Cluster expansion of a lattice gas on the checkerboard lattice: how to share the energy among clusters

The infinite checkerboard lattice consists of the integer points (x, y) with x + y odd, with metric R² = x² + y². Only symmetries that also keep the grid of points with x and y both even count. Each site has an occupation n = 0 or 1, and H = Σ V nᵢnⱼ + Σ W nᵢnⱼnₖ − Σ μ nᵢ, counting each pair once, with couplings labelled by symmetry class. W acts on every image of the right triangle (−1,0), (1,0), (0,1) (2 per site).

class | R² | example | pairs per site
1 | 2 | (1,0) to (0,1) | 2
2 | 4 | (−1,0) to (1,0) | 1

Bound the ground-state energy per site, E₀, for (V₁, V₂, W, μ) = (8, 2, 1, 5), (10, 7, 1, 8) and (10, 6, 5, 51).

With spatial averages θ = ⟨n⟩, P = ⟨nᵢnⱼ⟩ and T = ⟨nᵢnⱼnₖ⟩, the energy per site is E = 2V₁P₁ + V₂P₂ + 2WT − μθ. If a cluster's energy ε averages to E over its symmetry images, then E₀ ≥ min ε. Equal shares divide each coefficient by the number of such terms in the cluster. Optimized shares, from a linear program, move weight between terms that are congruent under the lattice's symmetries. Consistent marginals also allow differences of congruent products that are not in H, which average to zero too. Every bound is checked exactly on all states. The clusters need not be nested, and a site's letter also stands for its value.

sites | cluster | terms in θ, P₁, P₂, T | states up to symmetry
4 | a (0,−1), b (−1,0), c (1,0), d (0,1) | 4, 4, 2, 4 | 6
5 | a (0,−1), b (−1,0), c (1,0), d (3,0), e (0,1) | 5, 4, 3, 4 | 24
7 | a (0,−1), b (2,−1), c (−1,0), d (1,0), e (3,0), f (0,1), g (2,1) | 7, 8, 4, 8 | 48
9 | a (1,−2), b (0,−1), c (2,−1), d (−1,0), e (1,0), f (3,0), g (0,1), k (2,1), l (1,2) | 9, 12, 4, 8 | 168
12 | a (0,−1), b (2,−1), c (−1,0), d (1,0), e (3,0), f (0,1), g (2,1), k (−1,2), l (1,2), m (3,2), o (0,3), p (2,3) | 12, 16, 8, 16 | 570

The 4-site cluster can be checked by hand. The table below lists its states up to symmetry, with their sums of the terms in θ, P₁, P₂, T, and their energies.
For (8, 2, 1, 5), equal shares for (θ, P₁, P₂, T) are (−5/4, 4, 1, 1/2), which gives ε₁ ≥ −3/2.
For (10, 7, 1, 8), equal shares are (−2, 5, 7/2, 1/2), which gives ε₂ ≥ −2.
For (10, 6, 5, 51), equal shares are (−51/4, 5, 3, 5/2), which gives ε₃ ≥ −91/4.

abcd | sums of its terms | 4ε₁ | 2ε₂ | 4ε₃
0000 | 0, 0, 0, 0 | 0 | 0 | 0
0001 | 1, 0, 0, 0 | −5 | −4 | −51
0011 | 2, 1, 0, 0 | 6 | 2 | −82
0110 | 2, 0, 1, 0 | −6 | −1 | −90
0111 | 3, 2, 1, 1 | 23 | 16 | −91
1111 | 4, 4, 2, 4 | 60 | 42 | −60

For (8, 2, 1, 5), take particles only where x ≡ 0 mod 2 (2-site cell). Its moments (θ, P₁, P₂, T) are (1/2, 0, 1/2, 0), so E₀ ≤ −3/2. The table gives a lowest state of each cluster under equal shares, and its lower bounds. Gaps, in brackets, are relative to the ordering energy (a uniformly random configuration’s energy minus this one’s), 9/4 + 3/2 = 15/4. Consistent marginals gain nothing over optimized shares on these clusters. An entry “same” repeats the bound to its left.

sites | lowest state | equal | optimized
4 | 0110 | −3/2 | same
5 | 10011 | −7/3 (22%) | −3/2
7 | 1100011 | −13/7 (9.5%) | −3/2
9 | 100101001 | −20/9 (19%) | −3/2
12 | 001010000011 | −5/3 (4.4%) | −3/2

So E₀ = −3/2. On 5 sites equal shares pick 10011, which, averaged over the cluster's symmetries, gives ⟨ae⟩ = 1 but ⟨cd⟩ = 0, although these are congruent.

For (10, 7, 1, 8), take particles only at (1,0), with periods (2,2), (2,−2) (4-site √2×√2 cell). Its moments are (1/4, 0, 0, 0), so E₀ ≤ −2. Gaps, in brackets, are relative to the ordering energy, 3 + 2 = 5. Consistent marginals gain nothing over optimized shares on these clusters.

sites | lowest state | equal | optimized
4 | 0001 | −2 | same
5 | 00011 | −16/5 (24%) | −2
7 | 0000011 | −16/7 (5.7%) | −2
9 | 100101001 | −32/9 (31%) | −2
12 | 001010000011 | −8/3 (13%) | −2

So E₀ = −2. On 5 sites equal shares pick 00011, which gives ⟨d⟩ = 1 but ⟨a⟩ = 1/2.

For (10, 6, 5, 51), take vacancies only at (0,1), with periods (2,2), (2,−2) (4-site √2×√2 cell). Its moments are (3/4, 1/2, 1/2, 1/4), so E₀ ≤ −91/4. Gaps, in brackets, are relative to the ordering energy, −71/4 + 91/4 = 5. Consistent marginals gain nothing over optimized shares on these clusters.

sites | lowest state | equal | optimized
4 | 0111 | −91/4 | same
5 | 10011 | −143/5 (117%) | −91/4
7 | 1110111 | −395/14 (109%) | −91/4
9 | 100101111 | −82/3 (92%) | −91/4
12 | 111010010111 | −29 (125%) | −91/4

So E₀ = −91/4. On 5 sites equal shares pick 10011, which gives ⟨b⟩ = 0 but ⟨a⟩ = 1.

The linear programs for the two largest clusters took 0.07 s on 9 sites and 0.2 s on 12 sites.